Lower bounds from spin-reflection positivity for a square antiprism in the attractive Hubbard model

The eight sites have one orbital each, and the 16 bonds are 1–2–…–8, 1–3, 1–7, 1–8, 2–4, 2–8, 3–5, 4–6, 5–7 and 6–8. The Hamiltonian is H = −t Σ hᵢⱼ + U Σ nᵢ↑nᵢ↓, where hᵢⱼ = Σσ (c†ᵢσ cⱼσ + h.c.) hops along a bond. Here t = 1 and U = −1, so energies are in units of t.

E(N) is the lowest energy of this finite lattice model with N electrons. We certify E(6) and its even neighbours.

Bounds are rounded outwards (lower ones down, upper ones up), unless marked ≈. Differences and percentages come from the printed numbers, and errors marked < are rounded up.

Every multiplet of 6 electrons has a state with three of each spin. Its amplitudes form a 56×56 matrix W, indexed by the up and down occupations a and b. H acts as L(W) = TW + WT + D∘W, where T is the one-body operator for three spinless fermions, ∘ multiplies entries and D(a, b) = −a·b. So D is minus a Gram matrix.

Replacing a Hermitian W by |W| can't raise that term and changes no other, so some lowest state has W₀ ⪰ 0 (Lieb). If W ≻ 0 and L(W) ⪰ eW, then E(6) tr(W₀W) = tr(W₀L(W)) ≥ e tr(W₀W). This matrix form of Barta's bound needs only 56×56 factorizations for 3,136 amplitudes. The one-electron levels are −4, −1.414 (twice), 0, 1.414 (twice) and 2 (twice). W = 1 has L(W) = 2T − 3, so the lowest three give e ≈ 2×(−6.828) − 3 = −16.656. The best determinant found gives −14.78185 and a converged Lanczos vector −14.87299. Errors below are measured from the latter, as shares of the correlation energy between the two, 0.09114.

The matrix exp(−βT) is a number-projected BCS state, and multiplying its entries by exp(−gD), a Gutzwiller factor, keeps it positive. With tr W² = 1 and δ = 10⁻⁷ added to the diagonal, the largest e and the Rayleigh quotient bracket E(6) (a dash is below −100):

β | g = 0 | g = 0.05 | g = 0.1 | g = 0.2 | g = 0.3
0.3 | [−15.47, −11.1] | [−15.50, −10.8] | [−15.54, −10.6] | [−15.60, −10.1] | [−15.66, −9.6]
0.5 | [−15.17, −13.2] | [−15.20, −13.1] | [−15.23, −12.9] | [−15.30, −12.5] | [−15.36, −12.1]
0.7 | [−21.7, −14.16] | [−15.05, −14.08] | [−15.08, −13.99] | [−15.14, −13.7] | [−15.21, −13.4]
1.5 | [–, −14.782] | [−34, −14.815] | [−16.8, −14.827] | [−14.945, −14.785] | [−15.01, −14.65]
3 | [–, −14.788] | [−49, −14.834] | [−34, −14.861] | [−26, −14.850] | [−21.6, −14.75]
10 | [–, −14.781] | [–, −14.829] | [–, −14.856] | [−88, −14.848] | [−62, −14.75]

The best lower bound here, at β = 1.5 and g = 0.2, errs by 79%, and the best upper bound, at β = 3 and g = 0.1, by 13%. The latter state's own lower bound is worse than that of W = 1. Lanczos vectors grown from W = 1 needn't be positive, so δ is tuned for their lower bounds.

steps | least eigenvalue of W | δ | E(6) ≥ | error | E(6) ≤ | error
4 | −0.03 | 0.1 | −15.27 | 436% | −13.423 | >1000%
8 | −0.01 | 0.03 | −14.929 | 61% | −14.856 | 19%
12 | −6×10⁻⁵ | 0.001 | −14.8749 | 2.1% | −14.87299 | <0.02%

After 32 Lanczos steps, W's eigenvalues begin 0.992, 0.070, 0.070, 0.060 and 0.032. With δ = 10⁻⁷ it proves −14.87301 ≤ E(6) ≤ −14.87299, in 0.01 s. Other sectors go the same way.

N | size of W | free electrons | E(N) ≥ | E(N) ≤ | E(N) − E(N − 2)
2 | 8 | −8.000 | −8.1398 | −8.1397 | –
4 | 28 | −10.828 | −11.5220 | −11.5219 | [−3.3823, −3.3821]
6 | 56 | −13.656 | −14.8731 | −14.8729 | [−3.3512, −3.3509]
8 | 70 | −13.656 | −15.7572 | −15.7571 | [−0.8843, −0.8840]
10 | 56 | −10.828 | −14.2312 | −14.2311 | [1.5259, 1.5261]

So at N = 6 the next pair costs 2.4666 to 2.4672 more than the last, against 2.828 for free electrons.